Second-order bounds on the quadrupole moment Θ_xx of isothiazole

Isothiazole, C₃H₃NS, is the planar ring S–N–CH–CH–CH, numbered 1 to 5 in that order. The ring atoms lie on a circle in the yz plane, with z pointing from its centre to S1 and numbers increasing from +z towards +y, and outside bonds are radial. It has S1–N2 = 1.67, N2–C3 = 1.32, C3–C4 = 1.43, C4–C5 = 1.38, C5–S1 = 1.72 and C–H = 1.09 Å. Ĥ is the Coulomb Hamiltonian of 6 π electrons (38 more are frozen) in 5 orbitals: π₁² π₂² π₃² of Hartree–Fock (RHF) in cc-pVDZ, and the 2 virtual π combinations closest to the STO-3G space. Its rounded integrals define a finite-basis problem, not the continuum one. Energies are in Eh, with totals counted from E(RHF) = −567.306 Eh. The Fock levels are π₁ −0.558, π₂ −0.375 (36% on C5), π₃ −0.352 (50% on S1), π₄ 0.188 (33% on C5) and π₅ 0.335 (38% on C4). Percentages are uncertified weights of orbitals on atoms and, below, of vectors in excitations i → a of the RHF determinant (only the largest are listed).

ψ is the lowest of 50 ¹A′ states (in Cs), and A is the quadrupole moment Θ_xx, ½Σq(3x² − r²) over all charges q, about the centre of nuclear charge (in ea₀²). Operators are projected on these states. Enclose ⟨A⟩ in ψ with a width quadratic in the error of the trial states φ: Ritz vectors in the Hartree–Fock determinant's Krylov spaces. A sharp floor under the second level may be used. Bounds are rounded outwards. Widths are taken from the printed bounds; other table entries, intermediate steps and diagnostics use unrounded values.

As exceptions, shares of the width and ratios quoted in the text come from the printed numbers. The bound s on the sine of φ's angle to ψ is rounded up.

The one-electron matrix of A has the rounded eigenvalues 0.209, 1.501, 1.693, 2.449, 2.941, and the nuclei and frozen electrons add −10.903. Filling the unrounded ones from either end with 3 pairs gives A₋ = −4.1 ≤ A ≤ A₊ = 3.27. The second ¹A′ level (65% π₃ → π₄), rounded down, is β = 0.236. A verified Cholesky factorization of Ĥ − β plus a rank-one term proves that only ψ lies below it (this step needs the whole matrix, and is not timed below). Let E and a be the means in φ, r = (Ĥ − E)φ, σ = ‖r‖ and f = (A − a)φ. By Temple and Eckart, the sine of φ's angle to ψ is at most s = σ/√(σ² + (β − E)²).

For x ⊥ φ, subtracting [Ĥ, |x⟩⟨φ| − |φ⟩⟨x|] from A leaves ⟨A⟩ unchanged since ψ is an eigenstate (the hypervirial theorem). In φ, the mean becomes a′ = a − 2⟨r, x⟩ and the spread ρ = ‖f − Kx‖, where K is Ĥ − E projected off φ. Splitting ψ along and across φ then puts ⟨A⟩ between a′ ∓ 2sρ + s²(A∓ − a′ ∓ 2σ‖x‖), and solving Kx ≈ f removes the term linear in s.

Krylov 6 has E = −0.0498 and σ = 0.003508, so s = 0.003508/√(0.003508² + 0.2858²) ≈ 0.0123. It has a = −3.67983, ‖f‖ = 0.7479 and ⟨r, f⟩ = 0.000773. On f, K has mean 0.62752 and root mean square 0.66610, so the best multiple is x = (0.62752/0.66610²) f = 1.41 f, with ρ = 0.7479×√(1 − (0.62752/0.66610)²) ≈ 0.251. With x minimizing ρ among m vectors f, Kf, …:
m | ms | ρ | ‖x‖ | a′ | 2sρ | lower | upper
0 | – | 0.748 | 0 | −3.67983 | 0.0184 | −3.699 | −3.660
1 | 0.1 | 0.251 | 1.06 | −3.68202 | 0.00616 | −3.689 | −3.674
2 | 0.4 | 0.113 | 1.30 | −3.68300 | 0.00276 | −3.6859 | −3.6791
4 | 0.6 | 0.0316 | 1.42 | −3.68359 | 0.000776 | −3.6845 | −3.6817
8 | 0.9 | 0.00186 | 1.45 | −3.68363 | 4.57×10⁻⁵ | −3.6838 | −3.6825
16 | 1 | 8.19×10⁻⁷ | 1.45 | −3.68363 | 2.01×10⁻⁸ | −3.6837 | −3.6825

At m = 8 the bounds are −3.68363 − 4.57×10⁻⁵ − 0.000151×(0.416 + 0.010) and −3.68363 + 4.57×10⁻⁵ + 0.000151×(6.954 + 0.010). The two terms in ρ are then 7.0% of the width, against 94% at m = 0. The last x is 53% π₃ → π₄, 13% π₂ → π₅ and 6.9% π₁ → π₄, and its largest contributions to a′ − a are −0.0025 (π₃ → π₄), −0.00060 (π₂ → π₅) and −0.00057 (π₁ → π₄).

Diagonalization gives −3.683586, from which these errors are counted. Each row uses the first m within 15% of its best width (before clipping to A's range), and the last column divides its width by 0.116, the distance from RHF's −3.800 to the uncertified true −3.684 (A₋ or A₊ marks a bound no better than that):
φ | dimension | σ | s | error of a | of the last a′ | width at m = 0 | m used | lower | upper | relative width
RHF | 1 | 0.197 | 0.641 | −0.12 | −0.14 | 4.0 | 2 | A₋ | −0.4 | 32
Krylov 2 | 2 | 0.0684 | 0.237 | −0.0081 | −0.014 | 1.2 | 4 | −3.75 | −3.26 | 4.2
Krylov 4 | 4 | 0.0143 | 0.0500 | 0.013 | −0.00067 | 0.18 | 8 | −3.686 | −3.666 | 0.17
Krylov 6 | 6 | 0.00351 | 0.0123 | 0.0038 | −4.6×10⁻⁵ | 0.039 | 8 | −3.6838 | −3.6825 | 0.011
Krylov 8 | 8 | 0.000612 | 0.00215 | 0.00044 | −1.8×10⁻⁶ | 0.0065 | 16 | −3.683590 | −3.683555 | 0.00030

From Krylov 2 to Krylov 8, s falls 110-fold, the plain width 180-fold and the corrected one 14000-fold. The RHF value, −3.8003696, is first excluded by Krylov 2, and Krylov 8 proves that correlation in this space raises ⟨A⟩ by 0.116779 to 0.116815 ea₀². ⟨A⟩ is negative, as RHF is the first to prove. Of the uncertified shift, 0.116, changes of occupation (chiefly π₁ −0.028, π₂ −0.076, π₃ −0.030, π₄ +0.084 and π₅ +0.049) supply 0.166. The other −0.050 is off-diagonal, A_pq times the density matrix, with its largest terms from π₁–π₃ (2×0.538×(−0.0192) ≈ −0.021), π₃–π₄ (2×0.336×(−0.0252) ≈ −0.017) and π₁–π₂ (2×0.418×(−0.0129) ≈ −0.011).